Effective mass along ∇x from the ground state's density, in a hexagonal lattice with plane group p3

In the infinite continuum, H = −∇² + (∇²√ρ)/√ρ has ground state √ρ, where

ρ = 1 − 0.35 C₁ + 0.25 C₂
C₁ = sin x − sin y − sin(x − y)
C₂ = sin(2x − y) − sin(x − 2y) − sin(x + y)

The coordinates are the phases of the reciprocal basis vectors, in which ∇² = ∂x² + ∂x∂y + ∂y². For small k along ∇x the lowest band is φ|k|². Bound φ = m/m*, which is also a mean-field condensate's superfluid fraction at this density.

Bounds are rounded outwards (lower ones down, upper ones up). Percentages come from the printed numbers.

For periodic u, the state √ρ exp(iκ(x + u)) has energy κ²J, where J = ⟨ρ|∇(x + u)|²⟩ is a mean over the cell. The best u is exact to order κ², so φ = min J. Subdividing the cell proves 0.09 ≤ ρ ≤ 1.91, so φ ≥ 0.09. By Cauchy–Schwarz, any conserved current also gives a lower bound. A uniform one gives φ ≥ 1/⟨1/ρ⟩ ≥ 0.59. At fixed x, ρ averages to 1 − 0.35 sin x, so the best u(x) gives the harmonic mean of that, φ ≤ 0.94.

Any u has a residual r = ∇·ρ∇(x + u), and correcting it would lower J by exactly ⟨r (−∇·ρ∇)⁻¹ r⟩. Replacing ρ there by its extremes puts the minimum between J − R/0.09 and J − R/1.91, where R = ⟨r (−∇²)⁻¹ r⟩. These 24 waves are needed, with −∇²f = tf:

wave | t | mean square
f₁ = cos x | 1 | 1/2
f₂ = cos(x − y) | 1 | 1/2
f₃ = cos y | 1 | 1/2
f₄ = cos(2x − y) | 3 | 1/2
f₅ = cos(x + y) | 3 | 1/2
f₆ = sin x | 1 | 1/2
f₇ = sin(x − y) | 1 | 1/2
f₈ = sin y | 1 | 1/2
f₉ = sin(2x − y) | 3 | 1/2
f₁₀ = sin(x + y) | 3 | 1/2
f₁₁ = sin(x − 2y) | 3 | 1/2
f₁₂ = sin 2x | 4 | 1/2
f₁₃ = sin(2x − 2y) | 4 | 1/2
f₁₄ = sin 2y | 4 | 1/2
f₁₅ = sin(3x − y) | 7 | 1/2
f₁₆ = sin(3x − 2y) | 7 | 1/2
f₁₇ = sin(2x + y) | 7 | 1/2
f₁₈ = sin(2x − 3y) | 7 | 1/2
f₁₉ = sin(x + 2y) | 7 | 1/2
f₂₀ = sin 3x | 9 | 1/2
f₂₁ = sin(3x − 3y) | 9 | 1/2
f₂₂ = sin 3y | 9 | 1/2
f₂₃ = sin(4x − 2y) | 12 | 1/2
f₂₄ = sin(2x + 2y) | 12 | 1/2

∇x·∇C₁ = f₁ − 0.5 f₂ − 0.5 f₃ and ∇x·∇C₂ = 1.5 f₄ − 1.5 f₅. So u = 0 has r = −0.35 f₁ + 0.175 f₂ + 0.175 f₃ + 0.375 f₄ − 0.375 f₅ and R = 0.35²×(1/2)/1 + 0.175²×(1/2)/1 + 0.175²×(1/2)/1 + 0.375²×(1/2)/3 + 0.375²×(1/2)/3 ≈ 0.1388, giving −0.55 ≤ φ ≤ 0.93, which gains nothing from below. Next vary u in f₁, f₂, f₄ and f₅.

−∇·(C₁∇f₁) = (1/4) f₇ + (1/4) f₈ − (3/4) f₉ − (3/4) f₁₀ + f₁₂
−∇·(C₂∇f₁) = −(1/4) f₇ + (1/4) f₈ − (1/2) f₁₃ + (1/2) f₁₄ + (5/4) f₁₅ − (5/4) f₁₇
−∇·(C₁∇f₂) = −(1/4) f₆ + (1/4) f₈ + (3/4) f₉ + (3/4) f₁₁ − f₁₃
−∇·(C₂∇f₂) = −(1/4) f₆ − (1/4) f₈ − (1/2) f₁₂ − (1/2) f₁₄ + (5/4) f₁₆ − (5/4) f₁₈
−∇·(C₁∇f₄) = (3/4) f₆ − (3/4) f₇ − (3/2) f₁₂ + (3/2) f₁₃ + (9/4) f₁₅ − (9/4) f₁₆
−∇·(C₂∇f₄) = (3/4) f₁₀ + (3/4) f₁₁ − (9/4) f₂₀ − (9/4) f₂₁ + 3 f₂₃
−∇·(C₁∇f₅) = (3/4) f₆ − (3/4) f₈ − (3/2) f₁₂ + (3/2) f₁₄ + (9/4) f₁₇ − (9/4) f₁₉
−∇·(C₂∇f₅) = −(3/4) f₉ + (3/4) f₁₁ + (9/4) f₂₀ + (9/4) f₂₂ − 3 f₂₄

With coefficients c₁, c₂, c₄ and c₅, J = 1 + 0.35 c₁ − 0.175 c₂ − 0.375 c₄ + 0.375 c₅ + 0.5 c₁² + 0.5 c₂² + 1.5 c₄² + 1.5 c₅². Near its minimum, u = −0.35 f₁ + 0.17 f₂ + 0.12 f₄ − 0.12 f₅ has J ≈ 0.877 and
r = 0.005 f₂ + 0.175 f₃ + 0.015 f₄ − 0.015 f₅ − 0.00425 f₆ − 0.084 f₇ + 0.04825 f₈ + 0.114 f₉ + 0.069375 f₁₀ + 0.044625 f₁₁ − 0.10125 f₁₂ − 0.04025 f₁₃ + 0.002 f₁₄ + 0.203875 f₁₅ − 0.147625 f₁₆ − 0.203875 f₁₇ + 0.053125 f₁₈ + 0.0945 f₁₉ + 0.135 f₂₀ + 0.0675 f₂₁ + 0.0675 f₂₂ − 0.09 f₂₃ − 0.09 f₂₄.
Then R ≈ 0.0354 (its largest parts being 43% from f₃, 10% from f₇ and 8.4% from f₁₅), so 0.48 ≤ φ ≤ 0.86. The best u has the symmetry of ∇x·∇ρ, and all such waves up to a cutoff give:

symmetrized waves in u | J ≤ | φ ≥ | φ ≤ | width/(1 − φ) | time
12 with t ≤ 3 | 0.86 | 0.64 | 0.85 | 117% | 0.9 ms
30 with t ≤ 7 | 0.833 | 0.747 | 0.829 | 46% | 0.9 ms
72 with t ≤ 19 | 0.823 | 0.806 | 0.823 | 9.5% | 1 ms
162 with t ≤ 43 | 0.8206 | 0.8192 | 0.8205 | 0.72% | 2 ms
360 with t ≤ 97 | 0.820332 | 0.820273 | 0.820330 | 0.032% | 8 ms

So 1.219021 ≤ m*/m ≤ 1.219107. Second order in ρ − 1 gives 1 − 0.1388, which is provably too high, by about 23% of 1 − φ.

Changing the modulation gives:

ρ | second order | certified φ
1 − 0.175 C₁ + 0.125 C₂ | 0.965 | [0.963, 0.964]
1 + 0.25 C₂ | 0.953 | [0.950, 0.951]
1 − 0.35 C₁ | 0.908 | [0.893, 0.894]